A correlation in the Ising antiferromagnet in a field on the medial martini lattice

The infinite medial martini lattice has sites A to F in each cell (x,y). The bonds are A–B, A–C, A–E(1,−1), A–F(0,−1), B–C, B–D, B–E, C–D, C–F, D–E, D–F, E–F(−1,0) and their translates, where a bare letter means cell 0. Each site has a spin + or −, and δᵢⱼ is 1 for equal spins and 0 otherwise, while uᵢ is 1 for + and 0 for −. The Boltzmann weight has a factor (3/5)^δᵢⱼ for each bond and (5/3)^uᵢ for each site. Up to a shift of the energy's zero, that is H = −ΣJσᵢσⱼ − hΣσᵢ with βJ = −0.255 and βh = 0.255. Bound ⟨δᵢⱼ⟩ on sites A and F(0,−1), averaged over the lattice's symmetries, in any periodic Gibbs state.

Bounds are rounded outwards (lower ones down, upper ones up), and the gaps between them come from the printed numbers.

Averaging over lattice symmetries keeps a state Gibbs. In a Gibbs state any finite set of free sites has Boltzmann probabilities given its boundary (the Dobrushin–Lanford–Ruelle equations), but the boundary's distribution is unknown. So any quantity's average lies between its least and greatest conditional mean, and terms that average to zero by symmetry may be added to it first. The tables give these conditional means, with one boundary state for each distinct row of means, and in each ⟨X⟩ is the wanted average.

Let site 0 = A be free, with the boundary 1 = B, 2 = C, 3 = E(1,−1), 4 = F(0,−1). Take X = (δ₀₃ + δ₀₄)/2, Y = δ₃₄, V = u₀ and W = (u₃ + u₄)/2. By symmetry ⟨X⟩ = ⟨Y⟩ and ⟨V⟩ = ⟨W⟩.
boundary | odds +:− | X | Y | V | W | X − (4/15)(X − Y) + (1/22)(V − W) | X − (1/21)(X − Y) + (5/21)(V − W)
++++ | 27:125 | 27/152 | 1 | 27/152 | 1 | 0.3595 | 0.021
+++− | 3:5 | 1/2 | 0 | 3/8 | 1/2 | 0.361 | 0.446
++−− | 5:3 | 3/8 | 1 | 5/8 | 0 | 0.570 | 31/56
+−++ | 3:5 | 3/8 | 1 | 3/8 | 1 | 0.513 | 0.256
+−+− | 5:3 | 1/2 | 0 | 5/8 | 1/2 | 0.372 | 0.506
+−−− | 125:27 | 27/152 | 1 | 125/152 | 0 | 0.434 | 0.413
−−++ | 5:3 | 5/8 | 1 | 5/8 | 1 | 0.708 | 31/56
−−+− | 125:27 | 1/2 | 0 | 125/152 | 1/2 | 0.381 | 0.553
−−−− | 3125:243 | 0.072 | 1 | 0.928 | 0 | 0.362 | 0.337
X − (4/15)(X − Y) + (1/22)(V − W) is least at ++++, so ⟨X⟩ ≥ 0.3595. X − (1/21)(X − Y) + (5/21)(V − W) is greatest at ++−− and −−++, so ⟨X⟩ ≤ 31/56.

Let sites 0 = A and 1 = B be free, with the boundary 2 = C, 3 = E(1,−1), 4 = F(0,−1), 5 = D, 6 = E. Take X = δ₀₃, Y = (δ₀₄ + δ₃₄)/2 and V = δ₀₄. By symmetry ⟨X⟩ = ⟨Y⟩ and ⟨X⟩ = ⟨V⟩.
boundary | odds ++:+−:−+:−− | X | Y | V | X − (5/9)(X − Y) − (1/12)(X − V) | X − (1/2)(X − V)
+++++ | 81:375:375:625 | 57/182 | 239/364 | 57/182 | 0.504 | 0.313
++++− | 27:45:125:75 | 9/34 | 43/68 | 9/34 | 0.469 | 0.265
+++−− | 135:81:625:135 | 27/122 | 149/244 | 27/122 | 0.438 | 0.221
++−++ | 27:125:45:75 | 19/34 | 15/68 | 15/34 | 0.361 | 1/2
++−+− | 3:5:5:3 | 1/2 | 1/4 | 1/2 | 0.361 | 1/2
++−−− | 75:45:125:27 | 15/34 | 19/68 | 19/34 | 0.361 | 1/2
−++++ | 3:5:5:3 | 1/2 | 3/4 | 1/2 | 0.639 | 1/2
−+++− | 75:45:125:27 | 15/34 | 49/68 | 15/34 | 0.596 | 0.441
−++−− | 1875:405:3125:243 | 285/706 | 0.702 | 285/706 | 0.569 | 0.404
−+−++ | 75:125:45:27 | 25/34 | 9/68 | 9/34 | 0.361 | 1/2
−+−+− | 625:375:375:81 | 125/182 | 57/364 | 57/182 | 0.361 | 1/2
−+−−− | 15625:3375:9375:729 | 2375/3638 | 1263/7276 | 1263/3638 | 0.361 | 1/2
−−+++ | 75:125:45:27 | 9/34 | 25/68 | 25/34 | 0.361 | 1/2
−−++− | 625:375:375:81 | 57/182 | 125/364 | 125/182 | 0.361 | 1/2
−−+−− | 15625:3375:9375:729 | 1263/3638 | 2375/7276 | 2375/3638 | 0.361 | 1/2
−−−++ | 1875:3125:405:243 | 81/706 | 0.55737 | 81/706 | 0.3606 | 0.115
−−−+− | 15625:9375:3375:729 | 0.141 | 0.571 | 0.141 | 0.380 | 0.141
−−−−− | 390625:84375:84375:6561 | 0.161 | 0.580 | 0.161 | 0.394 | 0.161
X − (5/9)(X − Y) − (1/12)(X − V) is least at −−−++, so ⟨X⟩ ≥ 0.3606. X − (1/2)(X − V) is greatest at ++−++, ++−+− and eight other rows, so ⟨X⟩ ≤ 1/2.

Let sites 0 = E(1,−1) and 1 = A be free, with the boundary 2 = B(1,−1), 3 = D(1,−1), 4 = F(0,−1), 5 = B, 6 = C. Take X = δ₀₁, Y = (δ₀₄ + δ₁₄)/2, V = (u₀ + u₁)/2 and W = u₄. By symmetry ⟨X⟩ = ⟨Y⟩ and ⟨V⟩ = ⟨W⟩.
boundary | odds ++:+−:−+:−− | X | Y | V | W | X − (15/29)(X − Y) + (1/42)(V − W) | X − (3/26)(X − Y) − (3/26)(V − W)
+++++ | 81:375:375:625 | 353/728 | 57/182 | 57/182 | 1 | 0.3797 | 0.54433
++++− | 27:45:125:75 | 3/8 | 7/17 | 7/17 | 1 | 0.380 | 0.447
+++−− | 135:81:625:135 | 135/488 | 1/2 | 1/2 | 1 | 0.380 | 0.360
++−++ | 3:5:5:3 | 3/8 | 1/2 | 1/2 | 0 | 0.452 | 0.332
++−+− | 75:45:125:27 | 3/8 | 7/17 | 10/17 | 0 | 0.408 | 0.311
++−−− | 1875:405:3125:243 | 3/8 | 251/706 | 455/706 | 0 | 0.380 | 0.298
+−++− | 3:5:5:3 | 3/8 | 1/2 | 1/2 | 1 | 0.428 | 0.447
+−+−− | 75:45:125:27 | 3/8 | 10/17 | 10/17 | 1 | 0.475 | 0.447
+−−+− | 625:375:375:81 | 353/728 | 57/182 | 125/182 | 0 | 0.412 | 0.386
+−−−− | 15625:3375:9375:729 | 481/856 | 0.2441 | 0.7559 | 0 | 0.416 | 0.438
−−+−− | 625:375:375:81 | 353/728 | 125/182 | 125/182 | 1 | 0.582 | 0.54433
−−−−− | 390625:84375:84375:6561 | 0.702 | 0.161 | 0.839 | 0 | 0.442 | 0.543
X − (15/29)(X − Y) + (1/42)(V − W) is least at +++++, so ⟨X⟩ ≥ 0.3797. X − (3/26)(X − Y) − (3/26)(V − W) is greatest at +++++ and −−+−−, so ⟨X⟩ ≤ 0.5444.

Using every such identity gives a linear program for the boundary states' probabilities. Each row below adds one set of free sites, which replaces any that it contains. Gaps are relative to |⟨δᵢⱼ⟩ − 1/2|, the distance from random states, which is 0.0866 at the last row's midpoint.
region added | unknowns | ⟨δᵢⱼ⟩ ≥ | ⟨δᵢⱼ⟩ ≤ | gap | time
each single site | 20 | 0.367 | 0.482 | 133% | 0.01 s
B, C | 22 | 0.375 | 0.477 | 118% | <0.01 s
E(1,−1), A | 32 | 0.396 | 0.442 | 53% | 0.01 s
A, B | 64 | 0.405 | 0.421 | 18% | 0.03 s
B, C, D | 56 | 0.405 | 0.421 | 18% | 0.02 s
A, B, C | 44 | 0.405 | 0.421 | 18% | 0.02 s
A, B, C, D | 30 | 0.405 | 0.421 | 18% | 0.01 s
E(1,−1), A, B, C, D | 32 | 0.4109 | 0.4156 | 5.4% | 0.02 s
F(0,−1), E(1,−1), A, B, C, D | 36 | 0.4116 | 0.4151 | 4.0% | 0.01 s
B(0,−1), C(0,−1), D(0,−1), F(0,−1), A, B, C | 100 | 0.41299 | 0.41378 | 0.91% | 0.08 s

In row 10, the range is [0.3687, 0.4974] from one region and its own symmetries alone, [0.4027, 0.4238] with identities between single sites and [0.4129, 0.4138] with those between pairs. The largest shifts, in total variation, that each neighbour alone can cause in a site's distribution sum to as much as 4×1/4 = 1.00, so Dobrushin's criterion does not apply. With the weight (3/5)^(δᵢⱼ) changed to w^(δᵢⱼ), row 10 gives [0.3477, 0.3487] at w = 1/4, [0.3698, 0.3712] at w = 2/5, [0.4532, 0.4535] at w = 3/4 and [0.4778, 0.4779] at w = 5/6.